Ising model on the AlB₂-type lattice: how to share the energy among clusters

The infinite AlB₂-type lattice consists of the integer points (x, y, z) with z even and x − y divisible by 3 (type A), or z odd and x − y not divisible by 3 (type B), with metric R² = 2x² + 2xy + 2y² + z². Each site has a spin σ = ±1, and H = Σ J σᵢσⱼ, counting each pair once, with couplings labelled by symmetry class.

class | R² | example | pairs per site
1 | 2 | (1,0,1) to (0,1,1), B–B | 1
2 | 3 | (0,0,0) to (1,0,1), A–B | 4
3 | 4 | (1,0,−1) to (1,0,1), B–B | 2/3

Bound the ground-state energy per site, E₀, for (J₁, J₂, J₃) = (3, 1, −1), (4, 3, 2) and (8, 2, 1).

With spatial averages C = ⟨σᵢσⱼ⟩, the energy per site is E = J₁C₁ + 4J₂C₂ + (2/3)J₃C₃. If a cluster's energy ε averages to E over its symmetry images, then E₀ ≥ min ε. Equal shares divide each coefficient by the number of such terms in the cluster. Optimized shares, from a linear program, move weight between terms that are congruent under the lattice's symmetries. Consistent marginals also allow differences of congruent products that are not in H, which average to zero too. Every bound is checked exactly on all states. The clusters need not be nested, and a site's letter also stands for its value.

sites | cluster | terms in C₁, C₂, C₃ | states up to symmetry
6 | a (1,0,−1), b (0,1,−1), c (0,0,0), d (1,1,0), e (1,0,1), f (0,1,1) | 2, 8, 2 | 21
7 | a (1,0,−1), b (0,1,−1), c (2,−1,0), d (0,0,0), e (1,1,0), f (1,0,1), g (0,1,1) | 2, 10, 2 | 60
11 | a (1,−1,−1), b (1,0,−1), c (2,0,−1), d (0,1,−1), e (2,−1,0), f (0,0,0), g (1,1,0), k (1,−1,1), l (1,0,1), m (2,0,1), o (0,1,1) | 6, 18, 4 | 268
13 | a (1,0,−1), b (2,0,−1), c (0,1,−1), d (2,1,−1), e (0,2,−1), f (1,2,−1), g (1,1,0), k (1,0,1), l (2,0,1), m (0,1,1), o (2,1,1), p (0,2,1), r (1,2,1) | 12, 12, 6 | 474

The 6-site cluster can be checked by hand. The table below lists its states up to symmetry and a flip of all spins, with their sums of the terms in C₁, C₂, C₃, and their energies.
For (3, 1, −1), equal shares for (C₁, C₂, C₃) are (3/2, 1/2, −1/3), which gives ε₁ ≥ −11/3.
For (4, 3, 2), equal shares are (2, 3/2, 2/3), which gives ε₂ ≥ −20/3.
For (8, 2, 1), equal shares are (4, 1, 1/3), which gives ε₃ ≥ −26/3.

abcdef | sums of its terms | 6ε₁ | 6ε₂ | 3ε₃
++++++ | 2, 8, 2 | 38 | 104 | 50
+++++− | 0, 4, 0 | 12 | 36 | 12
++++−− | 2, 0, −2 | 22 | 16 | 22
+++−++ | 2, 0, 2 | 14 | 32 | 26
+++−+− | 0, 0, 0 | 0 | 0 | 0
+++−−− | 2, 0, −2 | 22 | 16 | 22
++−−++ | 2, −8, 2 | −10 | −40 | 2
++−−+− | 0, −4, 0 | −12 | −36 | −12
+−+++− | −2, 0, 2 | −22 | −16 | −22
+−++−+ | −2, 0, −2 | −14 | −32 | −26
+−+−+− | −2, 0, 2 | −22 | −16 | −22
+−+−−+ | −2, 0, −2 | −14 | −32 | −26

For (3, 1, −1), take σ = −1 only where x − y ≡ 1 mod 3 (3-site cell). Its moments (C₁, C₂, C₃) are (−1, 0, 1), so E₀ ≤ −11/3. The table gives a lowest state of each cluster under equal shares, and its lower bounds. Gaps, in brackets, are relative to the ordering energy (a uniformly random configuration’s energy minus this one’s), 11/3. Consistent marginals gain nothing over optimized shares on these clusters. An entry “same” repeats the bound to its left.

sites | lowest state | equal | optimized
6 | +−+++− | −11/3 | same
7 | +−−+++− | −67/15 (22%) | −11/3
11 | +−++−−−+−++ | −5 (36%) | −11/3
13 | +−−++−++−−++− | −11/3 | same

So E₀ = −11/3. On 7 sites equal shares pick +−−+++−, which, averaged over the cluster's symmetries, gives ⟨ad⟩ = 1 but ⟨bd⟩ = −1, although these are congruent.

For (4, 3, 2), take σ = −1 on type A and σ = +1 on type B. Its moments are (1, −1, 1), so E₀ ≤ −20/3. Gaps, in brackets, are relative to the ordering energy, 20/3. Consistent marginals gain nothing over optimized shares on these clusters.

sites | lowest state | equal | optimized
6 | ++−−++ | −20/3 | same
7 | ++−−−+− | −36/5 (8.0%) | −20/3
11 | ++++−−−+−++ | −22/3 (10%) | −20/3
13 | ++++++−++++++ | −20/3 | same

So E₀ = −20/3. On 7 sites equal shares pick ++−−−+−, which gives ⟨af⟩ = 1 but ⟨bg⟩ = −1.

For (8, 2, 1), take σ = −1 only where 4x − 4y + 3z ≡ 0, 5, 7 mod 12 (6-site cell). Its moments are (−1, 0, −1), so E₀ ≤ −26/3. Gaps, in brackets, are relative to the ordering energy, 26/3. Consistent marginals gain nothing over optimized shares on these clusters.

sites | lowest state | equal | optimized
6 | +−++−+ | −26/3 | same
7 | +−−+++− | −134/15 (3.1%) | −26/3
11 | +−++−−−+−++ | −10 (15%) | −26/3
13 | +−−++−+−++−−+ | −26/3 | same

So E₀ = −26/3.

The linear programs for the two largest clusters took 0.1 s on 11 sites and 0.2 s on 13 sites.